Finite-size gap criteria for an AKLT chain with uniaxial anisotropy

On an infinite chain with the spin-1 states |+⟩, |0⟩, |−⟩, Ω has amplitudes ⋯A(s₁)A(s₂)⋯, where
A(+) = [[0,1], [0,0]]
A(0) = [[1,0], [0,−1]]
A(−) = [[0,0], [−1,0]]
In H = Σhᵢ, each h projects 2 adjacent sites on the kernel of their density matrix in Ω. Bound the bulk gap Δ.

All bounds are rounded outwards (lower ones down, upper ones up). The percentage width comes from the printed bounds, as does the percentage after “at least”, which is rounded down.

The entries of A(s₁)A(s₂) give the 2-site states that occur in Ω:
(1,1): −|+−⟩ + |00⟩
(1,2): −|+0⟩ + |0+⟩
(2,1): |0−⟩ − |−0⟩
(2,2): |00⟩ − |−+⟩
They span 4 of 9 dimensions. Products of length 2 span all 2×2 matrices and 3 sites have exactly 4 zero-energy states. So on any longer stretch those differ only by their end indices, and Ω is the infinite chain's only one. The range of h is the orthogonal complement, spanned by these orthogonal vectors (squared norms in brackets):
φ₁ = |++⟩ (1)
φ₂ = |−−⟩ (1)
φ₃ = |+0⟩ + |0+⟩ (2)
φ₄ = |+−⟩ + |00⟩ + |−+⟩ (3)
φ₅ = |0−⟩ + |−0⟩ (2)

H² is H plus anticommutators, and only those of overlapping terms can be negative. Projectors obey {h₁,h₂} ≥ −c(h₁ + h₂), where c² is the largest eigenvalue x < 1 of h₁h₂. Its distinct blocks with such an x above 0, with the inner products of the unnormalized vectors:
φ₁|0⟩, φ₃|+⟩ against |0⟩φ₁, |+⟩φ₃: [[0,1], [1,1]]; (4x − 1)(x − 1) = 0; x = 1/4
φ₁|−⟩, φ₃|0⟩, φ₄|+⟩ against |−⟩φ₁, |0⟩φ₃, |+⟩φ₄: [[0,0,1], [0,1,1], [1,1,1]]; (9x − 1)(4x − 1)(x − 1) = 0; x = 1/4
φ₃|−⟩, φ₄|0⟩, φ₅|+⟩ against |−⟩φ₃, |0⟩φ₄, |+⟩φ₅: [[0,1,1], [1,1,1], [1,1,0]]; (36x − 1)(4x − 1)(x − 1) = 0; x = 1/4
So c ≤ 1/2: H² ≥ (1 − 2c)H just fails.

Finite-size criteria. Let εₘ be the least nonzero level of m consecutive terms. Here ε₆ ≥ 0.2467, so for weights wⱼ the translates of (Σwⱼhⱼ)² sum to at least ε₆(Σwⱼ)²H/6, by Cauchy–Schwarz. That sum counts the products of terms n apart with weight qₙ = Σwⱼwⱼ₊ₙ. Compared with q₁H², it lacks only products of commuting terms, which are ≥ 0, and h² = h bounds its excess.
Knabe's flat weights: w = (1, 1, 1, 1, 1, 1), q = (6, 5, 4, 3, 2, 1), so 5H² + H ≥ (6²/6)·0.2467H, and Δ ≥ 0.0960.
Gosset and Mozgunov's j(m + 1 − j): w = (3, 5, 6, 6, 5, 3), q = (140, 126, 96, 61, 30, 9), so 126H² + 14H ≥ (28²/6)·0.2467H, and Δ ≥ 0.144.

The transfer map E(X) = ΣA(s)XA(s)ᵀ is [[1,1], [1,1]] on X₁₁,X₂₂ and −1 on X₁₂ (likewise transposed). From (x + 1)²x(x − 2) = 0 its top eigenvalue is λ = 2, with left eigenvector L = diag(1, 1) and right R = diag(1, 1). The next in modulus is −1, so the correlation length is 1.44.

Upper bound. Superpose, with phases zˣ = e^(ikx), the states in which site x has B in place of A, where B(+) = e₁₁, B(0) = −e₂₁, B(−) = 0 in matrix units eᵢⱼ. A term of H feels only the copies with B under it, and each φ with N ≠ 0 contributes:
φ | N = ⟨φ|BA + zAB⟩ | tr(N†LNR)/‖φ‖²
φ₁ | e₁₂ | 1
φ₃ | e₁₁ − e₂₂ | 1
φ₄ | −e₂₁ | 1/3
The sum 7/3, over λ²tr(LR) = 8, is the energy per site: 7/24 at k = π. Copies 0,1,2,3 sites apart overlap by 1/2, −1/4, 1/8, −1/16, and the Fourier sum of all overlaps is the squared norm per site, 3/2. So Δ ≤ 7/36. The single mode Σₓe^(ikx)(Oₓ − ⟨O⟩)Ω with O = |0⟩⟨+| and k = π gives 7/18. Optimizing B on 1, 2, 3, 4, 5 sites (8, 24, 72, 216, 648 parameters, 3 s) gives Δ ≤ 0.1935, 0.1890, 0.1885, 0.1885, 0.1884 at k = π.

The lower bounds from each length follow. A semidefinite program also finds a γ for which H² − γH splits into positive m-term pieces and positive distant products, so Δ ≥ γ.
m | largest matrix | εₘ ≥ | Knabe | Gosset–Mozgunov | unknowns in the program | γ | seconds
2 | 7 | 1/2 | none | none | 5 | none | 0.02
3 | 19 | 0.3582 | 0.0373 | 0.0808 | 59 | 0.145 | 0.07
4 | 51 | 0.2979 | 0.0638 | 0.116 | 525 | 0.177 | 0.3
5 | 141 | 0.2660 | 0.0825 | 0.134 | 4407 | 0.1856 | 19
6 | 393 | 0.2467 | 0.0960 | 0.144 | – | not run | 0.4

So 0.1856 ≤ Δ ≤ 0.1884, a width of 1.5% of the upper bound. The level ε₆ exceeds Δ by at least 30%.

Multiplying A(0) by t and rebuilding h gives these brackets, from γ on 4 terms and B on 4 sites:
t | correlation length | Δ
1/3 | 4.48 | 0.0242 to 0.0244
1/2 | 1.96 | 0.113 to 0.115
1 | 1.44 | 0.177 to 0.189
2 | 4.48 | 0.0153 to 0.0243
3 | 9.49 | 0.00307 to 0.00553